Sums of squares for the gap of a qutrit chain with a matrix-product ground state

On an infinite chain with the states |0⟩, |1⟩, |2⟩, Ω has amplitudes ⋯A(s₁)A(s₂)⋯, where
A(0) = [[0,0,0], [3,0,0], [0,1,0]]
A(1) = [[0,0,0], [0,2,0], [0,0,−2]]
A(2) = [[0,1,0], [0,0,−1], [0,0,0]]
In H = Σhᵢ, each h = 2P₁ + P₂ + 2P₃ + P₄ + 2P₅ + P₆ acts on 3 adjacent sites. The P's project on the spans of these vectors:
P₁: |000⟩; |001⟩; |122⟩; |222⟩
P₂: |011⟩ + |101⟩; |002⟩ − |011⟩ − |020⟩ + |101⟩ + |110⟩ + |200⟩; |002⟩ − |011⟩ − |020⟩ − 3|200⟩; 3|002⟩ − |011⟩ + |020⟩ − |110⟩ − |200⟩
P₃: |010⟩ + |100⟩
P₄: |021⟩ − |102⟩; |120⟩ − |201⟩; |012⟩ + |102⟩ + 2|120⟩ + |201⟩; 4|012⟩ − |111⟩ − 2|120⟩ − 2|201⟩
P₅: |112⟩ + |121⟩; |022⟩ − |112⟩ + |121⟩ − |202⟩ + |211⟩ + |220⟩; |022⟩ − |112⟩ − |202⟩ − 3|220⟩; 3|022⟩ − |112⟩ + |202⟩ − |211⟩ − |220⟩
P₆: |212⟩ + |221⟩
Bound the bulk gap Δ.

All bounds are rounded outwards (lower ones down, upper ones up). The percentage width comes from the printed bounds.

The entries of A(s₁)A(s₂)A(s₃) give the 3-site states that occur in Ω:
(1,1): 6|210⟩
(1,2): 3|202⟩ + 4|211⟩ − |220⟩
(1,3): −2|212⟩ + 2|221⟩
(2,1): 9|020⟩ + 12|110⟩ − 3|200⟩
(2,2): 6|021⟩ + 6|102⟩ + 8|111⟩ − 2|120⟩ − 2|201⟩ + 2|210⟩
(2,3): −3|022⟩ − 4|112⟩ + 4|121⟩ + |202⟩ − 4|211⟩
(3,1): 6|010⟩ − 6|100⟩
(3,2): 3|002⟩ + 4|011⟩ − |020⟩ − 4|101⟩ + 4|110⟩
(3,3): −2|012⟩ + 2|021⟩ + 2|102⟩ − 8|111⟩
They span 9 of 27 dimensions. Products of length 2 span all 3×3 matrices and 3 sites have exactly 9 zero-energy states. So on any longer stretch those differ only by their end indices, and Ω is the infinite chain's only one.

The transfer map E(X) = ΣA(s)XA(s)ᵀ is [[0,1,0], [9,4,1], [0,1,4]] on X₁₁,X₂₂,X₃₃, [[0,−1], [3,−4]] on X₁₂,X₂₃ (likewise transposed) and 0 on X₁₃ (likewise transposed). From (x + 3)²(x + 1)²x²(x − 6)(x² − 2x − 6) = 0 its top eigenvalue is λ = 6, with left eigenvector L = diag(3, 2, 1) and right R = diag(1, 6, 3). The next in modulus is 3.65, so the correlation length is 2.01.

One site has density matrix [[2,0,0], [0,5,0], [0,0,2]]/9. A single mode Σₓe^(ikx)(Oₓ − ⟨O⟩)Ω is orthogonal to Ω, so Δ is at most its energy f/S, where f and S are the Fourier sums over all x of ⟨O₀†HOₓ⟩ and of the connected Cₓ = ⟨O₀†Oₓ⟩. Leaving out each O that repeats a bound:
O | ⟨O⟩ | C₀, C₁, C₂ | f | k | S | Δ ≤
|0⟩⟨0| | 2/9 | 14/81, −23/648, 1/324 | 0.314 − 0.185 cos k − 0.0181 cos 2k | 0 | 22/243 | 1.23
|0⟩⟨1| | 0 | 5/9, −1/27, −1/81 | 0.9547 + 0.3061 cos k − 0.009850 cos 2k | π | 5/9 | 1.15
|0⟩⟨2| | 0 | 2/9, −1/18, 0 | 0.697 − 0.370 cos k + 0.0635 cos 2k | π/2 | 2/9 | 2.86
|1⟩⟨0| | 0 | 2/9, −1/27, −1/81 | 0.539 + 0.00598 cos k − 0.0619 cos 2k | 2π/3 | 82/279 | 1.93
|1⟩⟨2| | 0 | 2/9, −1/27, −1/81 | 0.386 − 0.0248 cos k − 0.0281 cos 2k | 2π/3 | 82/279 | 1.41
|2⟩⟨0| | 0 | 2/9, −1/18, 0 | 0.751 − 0.373 cos k + 0.0158 cos 2k | π/2 | 2/9 | 3.31
|2⟩⟨1| | 0 | 5/9, −1/27, −1/81 | 1.266 + 0.4419 cos k − 0.02621 cos 2k | π | 5/9 | 1.44
Optimizing a plane wave of one tensor B that replaces the A's on 1, 2, 3, 4 sites (18, 54, 162, 486 parameters, 2 s) gives Δ ≤ 0.242, 0.238, 0.225, 0.222 at k = π.

Lower bounds. Let εₘ be the least nonzero level of m consecutive terms with open ends. Terms more than 2 apart commute, so their products are ≥ 0, and ‖h‖ ≤ 2. Squaring the block and adding its translates, as Knabe did, then gives Δ ≥ (mεₘ − 2² × 2)/(m − 2), which no length below makes positive. More flexibly, a semidefinite program makes Σᵢⱼhᵢhⱼ/(m − |i − j|) − γΣhᵢ/m + Y⊗1 − 1⊗Y ≥ 0 on the block, where Y acts on the excited states of m − 1 terms, within each class of strings that they connect. Over all translates Y cancels and only distant products are missing, so H² ≥ γH and Δ ≥ γ.
m | largest matrix | εₘ ≥ | unknowns in Y | γ | seconds
3 | 51 | 0.2415 | 452 | fails (≈ −0.057) | 0.3
4 | 141 | 0.2001 | 4202 | 0.113 | 20
5 | 393 | 0.1814 | – | not run | 0.5

What mattered at m = 4. Each version of that inequality is limited by a worst block state (uncertified), whose products at distance 0, 1, … add up to about the best γ, in units of its energy. With Y = 0 it has 28, 30, 31, 11% of its energy on successive terms, whereas Y forces equal shares.
version | % of its energy in the leading parts of h | products by distance | γ
Y = 0 | P₅: 61, P₄: 27, P₂: 8, P₆: 3, the rest: 1 | 1.624, −0.834, −1.268, 0.049 | none
no products beyond distance 2 | P₄: 46, P₅: 32, P₂: 16, P₆: 3, the rest: 3 | 1.348, −0.848, −0.522 | none
full | P₄: 50, P₅: 28, P₂: 17, P₆: 2, the rest: 3 | 1.308, −0.828, −0.458, 0.092 | 0.113
The best trial state puts 4, 26, 5, 36, 29, <1% of its energy in P₁, P₂, P₃, P₄, P₅, P₆.

So 0.113 ≤ Δ ≤ 0.222, a width of 49% of the upper bound. A ring of 9 sites has gap 0.180 (uncertified).